Deep tunnelling of SiF₃ in trifluoro(fluoromethyl)silane

The SiF₃ group of trifluoro(fluoromethyl)silane (SMILES FC[Si](F)(F)F) turns about its Si–C bond. In cm⁻¹, on 2π-periodic functions,

H = −1 d²/dφ² + V, V = 576(1 − cos 3φ)/2.

V was fitted to MP2/def2-TZVP energies along a relaxed scan, and F = 1 comes from the reduced moment of inertia; the rounded numbers define H.

The ground state, of energy E₀, has period 2π/3. The lowest level whose state gains a phase exp(2πi/3) over that angle lies higher by δ. Bound δ without subtracting two energies. All claims are about this model, not about experiment.

Bounds on E₀, δ and the integrals M and R are rounded outwards (lower ones down, upper ones up), but the tabulated q± and ψ± to the nearest. Ratios, percentages and bounds on δ come from the printed numbers.

Put θ = 3φ, let ψ be the ground state, and write M = ∫ψ² dθ and R = ∫ψ⁻² dθ over one period. Write the other state as fψ, with f(θ + 2π) = exp(2πi/3)f(θ). Then δ = min 9∫ψ²|f′|²/∫ψ²|f|². Over any period f changes by √3|f|, so by Cauchy–Schwarz 3|f|² ≤ R∫ψ²|f′|², and δ ≥ 27/(MR). Since it is one cosine, V rises all the way from θ = 0 to π, and ψ falls. Now try f = 1 + (exp(2πi/3) − 1)t, with t(θ) = R⁻¹∫₀^θ ψ⁻². It has |f|² = 1 − 3t(1 − t), and ψ²t ≤ θ/R up to π, so ∫ψ²|f|² ≥ M − 3π²/R and δ ≤ 27/(MR − 3π²).

A rough E₀ is enough. With c = cos θ, exp(3.87c) has local energy 153.2079 − 253.17c + 134.7921c² ≥ 34.3, which is Barta's lower bound. The state cos^16(θ/2) has ⟨c⟩ = 16/17 and energy 9·16²/124 + 576/34 ≈ 18.58 + 16.94. So 34.3 ≤ E₀ ≤ 35.6.

Start at the barrier top with ψ = 1, ψ′ = 0, and follow ψ″ = qψ, q = (V − E₀)/9, into the well. By Sturm's comparison a larger q makes ψ larger. On 6 steps of 30°, use q₊ = (max V − 34.3)/9 or q₋ = (min V − 35.6)/9, with values of ψ± at each step's end:

θ | V | q₋ | q₊ | ψ₋ | ψ₊
180° to 150° | 576.0 to 537.4 | 55.76 | 60.19 | 25.0 | 29.1
150° to 120° | 537.4 to 432.0 | 44.04 | 55.90 | 856 | 1480
120° to 90° | 432.0 to 288.0 | 28.04 | 44.19 | 15400 | 51200
90° to 60° | 288.0 to 144.0 | 12.04 | 28.19 | 119000 | 929000
60° to 30° | 144.0 to 38.6 | 0.3316 | 12.19 | 347000 | 7250000
30° to 0° | 38.6 to 0.0 | −3.956 | 0.4761 | held | 2.14×10⁷

The first entries are cosh(7.467π/6) and cosh(7.758π/6). ψ₋ is held constant from the step on which it would turn down, since the true ψ keeps rising. Integrating exactly, M ≤ 2∫ψ₊² ≤ 2.43×10¹⁴ and R ≤ 2∫ψ₋⁻² ≤ 0.268, which already proves δ ≥ 4.14×10⁻¹³ cm⁻¹. The table refines the steps, and its starred rows use 35.428 ≤ E₀ ≤ 35.429, from 15 plane waves and a Schur complement.

steps | M | R | δ | upper/lower | time
6 | [1.90×10¹¹, 2.43×10¹⁴] | [0.257, 0.268] | [4.14×10⁻¹³, 5.53×10⁻¹⁰] | 1300 | 3 ms
20 | [2.97×10¹², 2.63×10¹³] | [0.2578, 0.2593] | [3.95×10⁻¹², 3.53×10⁻¹¹] | 8.9 | 2 ms
100 | [6.98×10¹², 1.16×10¹³] | [0.25802, 0.25848] | [9.00×10⁻¹², 1.50×10⁻¹¹] | 1.67 | 8 ms
500 | [8.25×10¹², 9.79×10¹²] | [0.25806, 0.25841] | [1.06×10⁻¹¹, 1.27×10⁻¹¹] | 1.20 | 40 ms
2500 | [8.53×10¹², 9.47×10¹²] | [0.25807, 0.25840] | [1.10×10⁻¹¹, 1.23×10⁻¹¹] | 1.12 | 200 ms
2500* | [8.63×10¹², 8.79×10¹²] | [0.2583477, 0.2583537] | [1.188×10⁻¹¹, 1.212×10⁻¹¹] | 1.020 | 200 ms
20000* | [8.697×10¹², 8.717×10¹²] | [0.25835021, 0.25835116] | [1.1989×10⁻¹¹, 1.2017×10⁻¹¹] | 1.0023 | 1.5 s

At 2500 steps the rough E₀ accounts for 83% of ln(upper/lower). In the end E₀ is known to 0.001 cm⁻¹ and δ to 2.8×10⁻¹⁴, or 0.23% of itself; subtraction would need both levels to 16 digits (uncertified, it gives 1.2003×10⁻¹¹). Half a tunnelling period of the SiF₃ group in trifluoro(fluoromethyl)silane is about 1.4 s. Mathieu's deep-well formula 54·√(2/π)·s^(3/4)·exp(−4√s), with s = 576/9 ≈ 64.0000, gives 1.23×10⁻¹¹, or 1.03 times the lower bound.

Gaps and ratios use the printed bounds unless stated. Intermediate decimals and uncertified values are each rounded from full precision. The final bounds are the row with 20000 steps, and the worked staircase is the first row.